Weighted Anderson clusters for the spin-(½, 3/2, 3/2) Heisenberg distorted diamond chain

Each cell n ∈ ℤ has spins aₙ, bₙ and cₙ of lengths ½, 3/2 and 3/2 (ħ = 1), and

H = Σₙ [aₙ·bₙ + cₙ·aₙ₊₁ + 0.25 bₙ·cₙ + 1.5 (aₙ·cₙ + bₙ·aₙ₊₁)].

Bound the ground-state energy per cell, e, by sharing each coupling among its copies in a finite cluster, equally and then optimally.

Gaps come from the printed, rounded bounds.

If the translates of K add up to H, then e is at least K's lowest level. All bounds are verified and rounded outwards. On the consecutive sites a₁, b₁, c₁, a₂ (written a₁…a₂), equal shares give

K = a₁·b₁ + c₁·a₂ + (1/4) b₁·c₁ + (3/2) (a₁·c₁ + b₁·a₂).

For total spin 2, with a₁ + b₁ and a₁ + b₁ + c₁ of lengths (1, 3/2), (2, 3/2), (1, 5/2) or (2, 5/2), the matrix is [[−21/80, −19√3/40, −21/40, 9√7/40], [−19√3/40, −9/80, −3√3/40, −√21/40], [−21/40, −3√3/40, −593/160, −93√7/160], [9√7/40, −√21/40, −93√7/160, −227/160]]. The sectors of K begin at −(33 + 2√141)/16 ≈ −3.547 for total spin 0 (2 multiplets), −4.089 for 1 (4), −4.4992 for 2 (4), −0.6875 for 3 (3) and 4.3125 for 4 (1). So e ≥ −4.500.

On a₁…c₂, equal shares give

K = (1/2) (a₁·b₁ + a₂·b₂) + c₁·a₂ + (1/8) (b₁·c₁ + b₂·c₂) + (3/4) (a₁·c₁ + a₂·c₂) + (3/2) b₁·a₂.

The lowest sectors of K begin at −4.063 for total spin 2 (41 multiplets), −4.1459 for 3 (37), −4.1458 for 4 (25) and −4.038 for 5 (13). So e ≥ −4.146.

The lowest multiplet has ⟨a₁·b₁⟩ = −0.87 and ⟨a₂·b₂⟩ = 0.02; ⟨b₁·c₁⟩ = 2.22 and ⟨b₂·c₂⟩ = −2.63; ⟨a₁·c₁⟩ = −1.10 and ⟨a₂·c₂⟩ = −0.50. To first order, moving part of a positive coupling to a copy with a higher mean raises the level, though the joint optimum need not follow this for every copy. Optimizing and rounding gives

K = −0.014 a₁·b₁ + 1.014 a₂·b₂ + c₁·a₂ + 0.052 b₁·c₁ + 0.198 b₂·c₂ + 0.013 a₁·c₁ + 1.487 a₂·c₂ + 1.5 b₁·a₂.

The lowest sectors of K begin at −3.675 for total spin 3, −3.8400 for 4, −3.8406 for 5 and −3.8409 for 6. So e ≥ −3.841.

Matrix-product states of bond dimension χ give e ≤ −3.634 (χ = 2) and −3.8199 (χ = 4 to 48). For 7 of the 12 clusters tried, picked by their results, the table has the lower bound with equal shares, that level's total spin, and the bound with optimized shares. A gap is the distance to −3.8199 as a fraction of |e| ≈ 3.8199.

cluster | spins | states | equal shares | total spin | gap | optimized | gap | time
a₁…a₂ | 4 | 64 | −4.500 | 2 | 18% | −4.500 | 18% | 0.02 s
a₁…b₂ | 5 | 256 | −4.418 | 7/2 | 16% | −4.417 | 16% | 0.04 s
c₁…a₃ | 5 | 256 | −4.418 | 7/2 | 16% | −4.417 | 16% | 0.04 s
b₁…c₂ | 5 | 512 | −3.841 | 11/2 | 0.55% | −3.841 | 0.55% | 0.02 s
a₁…c₂ | 6 | 1024 | −4.146 | 3 | 8.5% | −3.841 | 0.55% | 0.09 s
b₁…b₃ | 7 | 4096 | −4.106 | 11/2 | 7.5% | −3.841 | 0.55% | 0.5 s
b₁…c₃ | 8 | 16384 | −3.831 | 8 | 0.29% | −3.8299 | 0.26% | 0.4 s

So −3.8299 ≤ e ≤ −3.8199. The lower bound comes from the row b₁…c₃, whose shares are listed below. The cluster a₁…b₂, which cuts c₀·a₁, b₀·a₁ on the left and b₂·c₂, a₂·c₂, b₂·a₃ on the right, leaves an optimized gap of 0.5971, which is 28 times the 0.0211 of b₁…c₂, which cuts a₁·b₁, a₁·c₁ on the left and c₂·a₃, b₂·a₃ on the right. On b₁…b₃ optimizing gains 0.265. With the rest kept equal, reweighting aₙ·bₙ and cₙ·aₙ₊₁ alone recovers 39% of the unrounded gain; bₙ·cₙ alone, 39%; bₙ·aₙ₊₁ alone, 31% (separate gains need not add up).

On b₁…c₃, the rounded shares below, listed from left to right, prove e ≥ −3.8299. At the optimum, some state of the lowest level gives all copies of a term one mean. The means are uncertified.

term | copies' means at equal shares | new shares | common mean at the optimum | trial state
aₙ·bₙ | −0.80, −0.81 | 0.51, 0.49 | −0.809 | −0.804
cₙ·aₙ₊₁ | −0.81, −0.80 | 0.49, 0.51 | −0.809 | −0.804
bₙ·cₙ | 2.24, 2.24, 2.24 | 0.096, 0.058, 0.096 | 2.239 | 2.238
aₙ·cₙ | −0.92, −0.93 | 0.764, 0.736 | −0.924 | −0.924
bₙ·aₙ₊₁ | −0.93, −0.92 | 0.736, 0.764 | −0.924 | −0.924

Periodic rings have the uncertified energies per cell −3.8402 for 2 cells (below [−3.8299, −3.8199]) and −3.8213 for 3 (inside).

With coupling J on aₙ·cₙ and bₙ·aₙ₊₁, the cluster a₁…c₂ has these rounded best shares. The upper bounds use χ ≤ 16.

J | equal-share bound | shares of aₙ·bₙ | bₙ·cₙ | aₙ·cₙ | e ≥ | e ≤
0.375 | −2.534 | 0, 1 | 0.125, 0.125 | 0, 0.375 | −2.2597 | −2.2527
0.75 | −2.895 | 0, 1 | 0.1, 0.15 | 0, 0.75 | −2.53501 | −2.495
2.25 | −5.628 | −0.05, 1.05 | 0.05, 0.2 | 0.05, 2.2 | −5.258 | −5.235
3 | −7.175 | −0.05, 1.05 | 0, 0.25 | 0.05, 2.95 | −6.739 | −6.687